Temple's bound for an excited level of H₈⁷⁺ as a staggered trigonal dumbbell

Nucleus 1 (charge 1) is at (0,0,0.9); nucleus 2 (charge 1) is at (0,0,−0.9); nuclei 3–5 (charge 1) are at height z = 1.8, 0.9 from the z axis, at azimuths 0°, 120° and 240°; nuclei 6–8 (charge 1) are at height z = −1.8, 0.9 from the z axis, at azimuths 60°, 180° and 300°. They are held fixed. An electron in ℝ³, at distances r₁, …, r₈ from them, has H = −½Δ − 1/r₁ − … − 1/r₈ in atomic units. We enclose the lowest level E that transforms like z under D₃d, about the centroid, from a trial function's mean ⟨H⟩ and variance σ².

Bounds are rounded outwards (lower ones down, upper ones up), and gaps come from the printed numbers. Each basis's ⟨H⟩ and Eckart's numerator are rounded up, and ρ and Eckart's denominator down.

The point group D₃d makes the sites within {1,2} and {3–8} equivalent. The distances, which the sums use unrounded, are
site | to 1 | to 2 | to 3 | to 4 | to 5 | to 6 | to 7 | to 8 | others' charge/distance, summed
1 | 0 | 1.8 | 1.27 | 1.27 | 1.27 | 2.85 | 2.85 | 2.85 | 3.97
3 | 1.27 | 2.85 | 0 | 1.56 | 1.56 | 3.71 | 4.02 | 3.71 | 3.21

All trial functions below have E's symmetry. If ρ is at most the next level of that symmetry, then ⟨(H−E)(H−ρ)⟩ ≥ 0, so E ≥ ⟨H⟩ − σ²/(ρ − ⟨H⟩) once ⟨H⟩ < ρ. Birman–Schwinger with N Sturmian shells on each of the 8 sites and a bounded tail certifies these floors under the first three such levels:
N | lowest | second | third | time
2 | −6.09 | −5.39 | −4.35 | 10 ms
4 | −4.54 | −3.15 | −2.37 | 10 ms
6 | −4.25 | −2.70 | −2.06 | 20 ms
8 | −4.22 | −2.62 | −1.99 | 40 ms
12 | −4.21 | −2.59 | −1.98 | 0.2 s
17 | −4.198 | −2.583 | −1.972 | 2.6 s
So take ρ = −2.59.

As a first trial function u, add up
4e^(−0.25rᵢ²) + 10e^(−1.2rᵢ²) + 3e^(−8rᵢ²) for i = 1, and its negative for i = 2;
5e^(−1.2rᵢ²) + 2e^(−8rᵢ²) for i = 3–5, and its negative for i = 6–8.
With T = −½Δ and V = T − H, normalized u has ⟨T⟩ = 1.10, ⟨V⟩ = 5.24, ‖Tu‖² = 2.613, 2⟨Tu,Vu⟩ = 14.761 and ⟨V²⟩ = 29.983. So ⟨H⟩ is in [−4.15, −4.14] and σ² = ‖Hu‖² − ⟨H⟩² ≈ 2.613 − 14.761 + 29.983 − 17.162, from unrounded integrals, is at most 0.674, which gives E ≥ −4.15 − 0.674/1.55 ≥ −4.59.

Now give each site Gaussians with exponents 0.025×2.5ʲ, j = 0–32 for s, 0–16 for p, 0–7 for d and 2–5 for f, and keep their combinations of that symmetry; the interval integrals take 17 s. Temple uses the Ritz vector, and Lehmann's bound is Temple's maximized over the basis, which grows in j or in angular momentum, whichever gives the smaller σ². The split is the percentage of σ² within 0.08 of a site, from 0.08 to 0.8, and beyond 0.8 (uncertified).
basis | size | ⟨H⟩ | σ² ≤ | split | Temple | Lehmann | its gap/(−E)
s, j≤4 | 10 | −4.124 | 1.11 | 38/52/10 | −4.85 | −4.75 | 15%
s, j≤7 | 16 | −4.162 | 0.575 | 66/25/9 | −4.53 | −4.48 | 7.6%
s, j≤11 | 24 | −4.164 | 0.233 | 34/42/24 | −4.32 | −4.30 | 3.2%
sp, j≤11 | 60 | −4.1951 | 0.0792 | 92/6/2 | −4.245 | −4.242 | 1.1%
sp, j≤16 | 85 | −4.19519 | 0.0136 | 58/31/11 | −4.2037 | −4.2029 | 0.18%
sp, j≤21 | 95 | −4.19519 | 0.00666 | 15/64/21 | −4.1994 | −4.1986 | 0.081%
spd, j≤21 | 127 | −4.195690 | 0.000944 | 83/12/5 | −4.19628 | −4.19624 | 0.013%
spd, j≤26 | 137 | −4.195690 | 0.000256 | 38/44/18 | −4.19585 | −4.19582 | 0.0031%
spdf, j≤26 | 161 | −4.1956962 | 0.000102 | 81/15/4 | −4.195760 | −4.195755 | 0.0014%
spdf, j≤32 | 173 | −4.1956962 | 2.81×10⁻⁵ | 30/54/16 | −4.195714 | −4.195710 | 0.00033%
In the last row Temple's bound is 2.81×10⁻⁵/1.61 ≈ 1.7×10⁻⁵ under ⟨H⟩, and beats the Sturmian floor −4.198.

Raising the top exponent from 596 to 58208 divides σ² by 5.8 and lifts Temple's bound by 0.041, while the unrounded ⟨H⟩ moves by 4×10⁻⁶. A missing cusp costs variance in proportion to (charge × ψ)² at the site. The best ψ has |ψ| = 0.49 at {1,2} and |ψ| = 0.30 at {3–8}, which, counting every site, predicts shares of 47% and 53%; within 0.08 of the sites, the row sp, j≤11 has 46% and 54%.

Leaving out some of the 173 functions moves the two unrounded bounds as follows:
left out | ⟨H⟩ rises by | Lehmann falls by
j>11 | 4.6×10⁻⁶ | 0.042
exponents up to 0.0625 | 1.9×10⁻⁸ | 1.3×10⁻⁸
p | 0.00055 | 0.0067
d | 8.0×10⁻⁵ | 0.00067
f | 6.0×10⁻⁶ | 5.7×10⁻⁵
those on {1,2} | 0.015 | 0.015
those on {3–8} | 0.033 | 0.085

The second level's floor from N = 2, −5.39, is under E itself and can't serve as ρ. With ρ = −3.15 from N = 4, Temple's last gap would be 2.7×10⁻⁵ in place of 1.7×10⁻⁵. Lehmann's method with two levels under ρ = −1.98 gives E ≥ −4.195706. Its floor for the second level of this symmetry, with the second Ritz value, puts that level in [−2.580514, −2.580453], which is [1.615182, 1.615253] above E. By Eckart's inequality, at most (⟨H⟩ − E)/(ρ − E) ≤ 9.8×10⁻⁶/1.60 ≤ 6.2×10⁻⁶ of the last Ritz vector's squared norm lies outside the true state. Altogether −4.195706 ≤ E ≤ −4.1956962.